Three spinless fermions on a ring with a sideways force

Three spinless fermions (ħ = m = 1) move in the continuum on a ring of circumference 12, with −6 ≤ x ≤ 6, in the potential v(x) = −0.2 cos(πx/6). They have the Rydberg-dressed repulsion w(r) = 2/[1 + r⁶] along the chord r = (12/π)|sin(πΔx/12)|. E is the lowest level without flux. What does a flux Φ of half a quantum do?

Bounds, including those on one-particle levels, are rounded outwards (lower ones down, upper ones up). Gaps come from the printed numbers.

The lowest one-particle levels are:
Φ | orbital | free wavenumber | energy to first order in v | certified at least
0 | 1 | 0 | 0 + 0 | −0.0933
0 | 2, 3 | ±(1/6)π | 0.1371 + 0 ± 0 | 0.1135, 0.2047
0 | 4, 5 | ±(1/3)π | 0.5483 + 0 ± 0 | 0.5571, 0.5592
0 | 6, 7 | ±(1/2)π | 1.2337 + 0 ± 0 | 1.2378, 1.2378
½ | 1, 2 | ±(1/12)π | 0.0343 + 0 ± 0.1000 | −0.0915, 0.0864
½ | 3, 4 | ±(1/4)π | 0.3084 + 0 ± 0 | 0.3158, 0.3379
Dropping w gives E ≥ −0.0933 + 0.1135 + 0.2047 = 0.2249.

A preliminary trial state gives E ≤ 0.35. Bazley's inequality w ≥ P[P(w + c)⁻¹P]⁻¹P − c holds for any projection P and shift c > 0. If P keeps the orbital products with energy under the cutoff 0.35 + 3c, all others stay at or above 0.35, and a finite matrix gives the bound. Projected singly, the pairs in the orbitals (1,2,3), even or odd under exchange, would trade means for harmonic means:
pair | number | ⟨w⟩ | 1/⟨1/(w + 0.05)⟩ − 0.05
(1,2) odd | 1 | 0.393 − 0.324 ≈ 0.069 | 0.011
(1,3) odd | 1 | 0.185 − 0.149 ≈ 0.036 | 0.006
(2,3) odd | 1 | 0.240 − 0.170 ≈ 0.070 | 0.011
First order is about 0.2249 + 0.069 + 0.036 + 0.070 ≈ 0.400. The cutoff 0.5 keeps one state and gives 0.254.

Rayleigh–Ritz gives upper bounds, and gaps are relative to w's effect, 0.119.
c | cutoff | states | lower | upper | gap | time
0.05 | 0.5 | 1 | 0.25 | 0.40 | 126% | 30 ms
0.1 | 0.65 | 3 | 0.26 | 0.40 | 118% | 30 ms
0.3 | 1.25 | 9 | 0.297 | 0.372 | 63% | 30 ms
0.7 | 2.45 | 35 | 0.324 | 0.354 | 25% | 40 ms
1.5 | 4.85 | 108 | 0.3395 | 0.3461 | 5.5% | 40 ms
3 | 9.35 | 321 | 0.34368 | 0.34445 | 0.65% | 90 ms
7 | 21.35 | 1200 | 0.34415 | 0.34430 | 0.13% | 0.83 s
So 0.34415 ≤ E ≤ 0.34430.

The same method encloses the other state.
state | bound without w | main orbitals and weight | lower | upper | minus E
lowest level at Φ = ½ | 0.3107 | (1,2,3), 94% | 0.44032 | 0.44047 | [0.09602, 0.09632]
The flux raises the ground state by between 0.09602 and 0.09632.

Other repulsions give:
w | ground state at Φ = 0 | at Φ = ½ | shift
0.2/[1 + r⁶] | [0.24177, 0.24181] | [0.32957, 0.32958] | [0.08776, 0.08781]
0.5/[1 + r⁶] | [0.26395, 0.26410] | [0.35415, 0.35431] | [0.09005, 0.09036]
1/[1 + r⁶] | [0.29526, 0.29564] | [0.38826, 0.38867] | [0.09262, 0.09341]
3/[1 + r⁶] | [0.38047, 0.38144] | [0.4782, 0.4793] | [0.09676, 0.09883]